A pseudospin-9/2 Bose gas with collision energies 6, 0, 6, 2, 3: bounds for all particle numbers

N bosons share the 10 states of a pseudospin f = 9/2, such as the lowest Landau level of a sphere with 9 vortices. With n_F the number of pairs of total spin F = 1, 3, 5, 7, 9,
H = 6 n₁ + 6 n₅ + 2 n₇ + 3 n₉.
Bound the ground-state energy E_N for every N, and the energy per pair e = lim 2E_N/N².

Bounds are rounded outwards (lower ones down, upper ones up), and the certificate's constant and x_F terms down. Gaps and percentages come from the printed numbers, and pair fractions are rounded to sum to 1.

The energy per pair is linear in the fractions x_F of pairs with each F, and any condensate bounds it from above. In one Zeeman state the x_F are squared Clebsch–Gordan coefficients, and the energies are about 3 for |9/2⟩, 2.529 for |7/2⟩, 3.716 for |5/2⟩, 2.632 for |3/2⟩ and 3.305 for |1/2⟩. The lowest has x = (0, 0, 0, 8/17, 9/17). Among all superpositions of two Zeeman states, the following have the two lowest interior minima. The state √p |7/2⟩ + √(1 − p) |−3/2⟩ has (43/17) p² + (6398/2431) (1 − p)² + (499/187) p(1 − p), which is at most 1.957 at p = 0.521. The state √p |7/2⟩ + √(1 − p) |−1/2⟩ has at most (43/17) p² + 3.3046 (1 − p)² + (9774/2431) p(1 − p), which is at most 2.381 at p = 0.714. Varying all 10 amplitudes gives e ≤ 1.935, with x ≈ (0.001, 0.283, 0.067, 0.420, 0.229).

For k = 1, …, 9, the rank-k multipole's square, N + 2 Σ R_k(F) n_F with the 6j symbol R_k(F) = 10{9/2 9/2 F; 9/2 9/2 k}, isn't negative. So G_k = Σ R_k(F) x_F ≥ −1/(N − 1), which tends to 0. Minimizing over the x_F under such conditions bounds e from below. Start from e ≥ 0 at x₃ = 1, and each time impose the violated one that gains most. Bounds come from the unrounded minima.
1. G₁ = (−95 x₁ − 75 x₃ − 39 x₅ + 13 x₇ + 81 x₉)/99 is −25/33 there. Imposing G₁ ≥ 0 gives e ≥ 1.442, at x₃ = 27/52 and x₉ = 25/52. In its place, G₇ (which was −0.26) would give 1.425, G₄ (which was −0.40) would give 1.221 and G₆ (which was −0.19) would give 0.786.
2. G₇ = (5746 x₁ − 11424 x₃ + 19176 x₅ + 4603 x₇ + 81 x₉)/43758 is −0.135 there. Imposing G₇ ≥ 0 gives e ≥ 1.632, at x₃ ≈ 0.250, x₇ ≈ 0.618 and x₉ ≈ 0.132. In its place, G₄ (which was −0.15) would give 1.568 and G₆ (which was −0.092) would give 1.520.
3. G₂ = (58 x₁ + 23 x₃ − 19 x₅ − 32 x₇ + 36 x₉)/66 is −0.14 there. Imposing G₂ ≥ 0 gives e ≥ 1.908, at x₃ ≈ 0.200, x₇ ≈ 0.491 and x₉ ≈ 0.309. In its place, G₃ (which was −0.099) would give 1.892.
4. G₃ = (−4550 x₁ + 555 x₃ + 2709 x₅ − 1568 x₇ + 1764 x₉)/6006 is −0.019 there. Imposing G₃ ≥ 0 gives e ≥ 1.920, at x₃ ≈ 0.249, x₅ ≈ 0.039, x₇ ≈ 0.450 and x₉ ≈ 0.262.
All 9 now hold. As Σ x_F = 1,
6 x₁ + 6 x₅ + 2 x₇ + 3 x₉ ≥ 1.9203 + 9.727 G₇ + 1.611 G₂ + 0.6226 G₃ + 1.8583 x₁,
so for every N, 1.9203 N(N − 1) − 11.9606 N ≤ 2E_N ≤ 1.935 N(N − 1). This certificate is rounded.

Unrounded, the best condensate has, for k ≤ 8, G₁ ≈ 0, G₂ ≈ 0.0012, G₃ ≈ 0.013, G₄ ≈ 0.022, G₅ ≈ 0.29, G₆ ≈ 0.079, G₇ ≈ 0.00019, G₈ ≈ 0.16. With its energy rounded up to 1.935, the excess of 0.0147 over 1.9203 comes from the certificate's terms (multiplier times value in the unrounded state), led by 0.6226·0.0128 for G₃ (54%), 1.8583·0.00117 for x₁ (15%), 1.611·0.00123 for G₂ (13%) and 9.727·0.000194 for G₇ (13%). The other 5% is rounding.

Any q of the bosons have at least the q-particle ground energy, so that energy per pair also bounds e. It can be taken for the plain H, or after subtracting the best multiples of the G_k.
q | levels | e ≥, plain | e ≥, with G_k | gap | time
2 | 5 | 0.000 | 1.920 | 1.3% | 1 ms
3 | 15 | 1.088 | 1.920 | 1.3% | 90 ms
4 | 43 | 1.305 | 1.920 | 1.3% | 0.2 s
6 | 227 | 1.534 | 1.920 | 1.3% | 0.7 s
8 | 910 | 1.605 | 1.920 | 1.3% | 2 s
Gaps are shares of 171/55 − 1.935, the gain over the mean pair energy. So 1.920 ≤ e ≤ 1.935. With the energy capped at that upper bound, the linear program proves that the optimal condensate has x₁ ≤ 0.008 and a spin per boson, √(24.75 G₁), of at most 1.63.

At finite N, the bounds on E_N are:
N | ≥ (same certificate) | ≥ (linear program at this N) | ≤ (diagonalization) | ≤ (condensate)
5 | −10.7 | 9.6 | 14.2 | 19.4
6 | −7.1 | 16.1 | 23.1 | 29.1
8 | 5.9 | 34.0 | 45.0 | 54.2
9 | 15.3 | 45.3 | 60.1 | 69.7
12 | 54.9 | 89.2 | 115.0 | 127.8